29 free fermions in a polyomino of 16 squares

· · · A · · ·
· B C D E · ·
· F G H I J K
L M N O · · ·
· P · · · · ·

A to P are unit squares. Spinless fermions fill the lowest 29 levels λₙ of the continuum −∇² in their union, which has hard walls. Bound each level and the total energy. Which level is sin πx sin πy?

Bounds are rounded outwards (lower ones down, upper ones up). Gaps and percentages come from the printed bounds.

With area 16, the Li–Yau bound on the sum is 2π×29²/16 ≥ 330.2. Cutting the region into rectangles, and freeing each side that isn't entirely wall, lowers every level. A rectangle's levels are π² times the sum of (half-waves/length)² along x and y:

piece | size | hard on | levels/π²
A | 1×1 | left, right, top | 1 + (1/2)² = 5/4; too high: 1 + (3/2)² = 13/4
BF | 1×2 | left, top | (1/2)² + (1/4)² = 5/16; (1/2)² + (3/4)² = 13/16; (1/2)² + (5/4)² = 29/16; too high: (3/2)² + (1/4)² = 37/16
CDGHNO | 2×3 | bottom | 0 + (1/6)² = 1/36; 0 + (1/2)² = 1/4; (1/2)² + (1/6)² = 5/18; (1/2)² + (1/2)² = 1/2; 0 + (5/6)² = 25/36; (1/2)² + (5/6)² = 17/18; 1 + (1/6)² = 37/36; 1 + (1/2)² = 5/4; 0 + (7/6)² = 49/36; (1/2)² + (7/6)² = 29/18; 1 + (5/6)² = 61/36; 0 + (3/2)² = 9/4; too high: (3/2)² + (1/6)² = 41/18
EI | 1×2 | bottom, top | 0 + (1/2)² = 1/4; 0 + 1 = 1; 1 + (1/2)² = 5/4; 1 + 1 = 2; 0 + (3/2)² = 9/4; too high: 1 + (3/2)² = 13/4
JK | 2×1 | right, bottom, top | (1/4)² + 1 = 17/16; (3/4)² + 1 = 25/16; too high: (5/4)² + 1 = 41/16
L | 1×1 | left, bottom, top | (1/2)² + 1 = 5/4; too high: (3/2)² + 1 = 13/4
M | 1×1 | no side | 0 + 0 = 0; 0 + 1 = 1; 1 + 0 = 1; 1 + 1 = 2; too high: 0 + 2² = 4
P | 1×1 | left, right, bottom | 1 + (1/2)² = 5/4; too high: 1 + (3/2)² = 13/4

Hard partitions raise every level:

piece | size | levels/π²
A, L, P | 1×1 | 1 + 1 = 2; too high: 1 + 2² = 5
BCDFGHMNO | 3×3 | (1/3)² + (1/3)² = 2/9; (1/3)² + (2/3)² = 5/9; (2/3)² + (1/3)² = 5/9; (2/3)² + (2/3)² = 8/9; (1/3)² + 1 = 10/9; 1 + (1/3)² = 10/9; (2/3)² + 1 = 13/9; 1 + (2/3)² = 13/9; (1/3)² + (4/3)² = 17/9; (4/3)² + (1/3)² = 17/9; 1 + 1 = 2; (2/3)² + (4/3)² = 20/9; (4/3)² + (2/3)² = 20/9; 1 + (4/3)² = 25/9; (4/3)² + 1 = 25/9; (1/3)² + (5/3)² = 26/9; (5/3)² + (1/3)² = 26/9; (2/3)² + (5/3)² = 29/9; (5/3)² + (2/3)² = 29/9; (4/3)² + (4/3)² = 32/9; too high: 1 + (5/3)² = 34/9
EI | 1×2 | 1 + (1/2)² = 5/4; 1 + 1 = 2; 1 + (3/2)² = 13/4; too high: 2² + (1/2)² = 17/4
JK | 2×1 | (1/2)² + 1 = 5/4; 1 + 1 = 2; (3/2)² + 1 = 13/4; too high: (1/2)² + 2² = 17/4

Crouzeix–Raviart levels μₙ on triangles of diameter at most h give 1/λₙ ≤ 1/μₙ + (0.1893h)² (Liu). This proves λ₃₁ ≥ 31.7, which lets the Lehmann–Goerisch method turn 30 piecewise polynomial Ritz functions into lower bounds. Level by level, there are four lower bounds and two upper ones:

n | ≥ cut | ≥ enclosing 7×5 box | ≥ Liu | ≥ Lehmann | ≤ Ritz | ≤ partitioned
1 | 0 | 0.59 | 1.84 | 1.84975 | 1.84976 | 2.20
2 | 0.27 | 1.20 | 3.70 | 3.72276 | 3.72278 | 5.49
3 | 2.46 | 1.78 | 5.23 | 5.25285 | 5.25287 | 5.49
4 | 2.46 | 2.20 | 5.98 | 6.02655 | 6.02658 | 8.78
5 | 2.74 | 2.38 | 7.54 | 7.60449 | 7.60452 | 10.97
6 | 3.08 | 3.39 | 9.21 | 9.30457 | 9.30461 | 10.97
7 | 4.93 | 3.61 | 9.98 | 10.04440 | 10.04442 | 12.34
8 | 6.85 | 3.75 | 10.32 | 10.39058 | 10.39061 | 12.34
9 | 8.01 | 4.35 | 11.57 | 11.64787 | 11.64789 | 14.26
10 | 9.32 | 4.80 | 12.82 | 12.92425 | 12.92429 | 14.26
11 | 9.86 | 5.36 | 13.29 | 13.39479 | 13.39482 | 18.65
12 | 9.86 | 5.43 | 14.06 | 14.17495 | 14.17499 | 18.65
13 | 9.86 | 6.51 | 14.87 | 14.97348 | 14.97350 | 19.74
14 | 10.14 | 6.61 | 15.40 | 15.52904 | 15.52907 | 19.74
15 | 10.48 | 6.77 | 16.28 | 16.40359 | 16.40362 | 19.74
16 | 12.33 | 7.12 | 17.84 | 17.98389 | 17.98391 | 19.74
17 | 12.33 | 7.64 | 18.50 | 18.66541 | 18.66544 | 19.74
18 | 12.33 | 8.12 | 19.60 | 19.73920 | 19.73921 | 19.74
19 | 12.33 | 8.58 | 20.12 | 20.33136 | 20.33145 | 21.94
20 | 12.33 | 8.83 | 20.81 | 20.99439 | 20.99443 | 21.94
21 | 13.43 | 9.53 | 22.29 | 22.51249 | 22.51261 | 27.42
22 | 15.42 | 10.07 | 23.22 | 23.50829 | 23.50848 | 27.42
23 | 15.90 | 10.26 | 24.51 | 24.78677 | 24.78700 | 28.52
24 | 16.72 | 10.67 | 25.51 | 25.80794 | 25.80826 | 28.52
25 | 17.88 | 10.80 | 26.40 | 26.75691 | 26.75724 | 31.81
26 | 19.73 | 11.35 | 27.74 | 28.10775 | 28.10856 | 31.81
27 | 19.73 | 11.44 | 27.98 | 28.31668 | 28.31766 | 32.08
28 | 22.20 | 11.68 | 28.82 | 29.19124 | 29.19258 | 32.08
29 | 22.20 | 13.09 | 29.49 | 29.91789 | 29.92015 | 35.10

Below, bracketing sums the cut and partitioned columns, and the finer Liu row and the last row sum theirs. The other rows are separate runs. Rows with a polynomial degree use Lehmann–Goerisch and Ritz, on meshes that are plain or graded towards the re-entrant corners. Liu's totals are compared with the last upper bound.

method | size | total ≥ | total ≤ | gap/upper | time
bracketing | 8 and 6 pieces | 315 | 572 | 45% | –
Liu, h = 0.35 | 720 edges | 428.5 | – | 13% | 0.2 s
Liu, h = 0.088 | 12096 edges | 484.9 | – | 1.0% | 3.9 s
degree 2 | 209 functions | no bound, as Ritz value 30 is 33.28 | 513.2 | – | 20 ms
degree 3 | 505 functions | 475 | 492 | 3.5% | 60 ms
degree 3, graded | 1219 functions | 484.6 | 490.6 | 1.2% | 0.2 s
degree 5, graded | 5541 functions | 489.8641 | 489.8714 | 0.0015% | 0.9 s

The function sin πx sin πy vanishes on every grid line, so 2π² = 19.739… is an exact level. Only the enclosure of λ₁₈ contains it, so it is that level, and simple. It has 16 nodal domains, where Courant's theorem allows 18.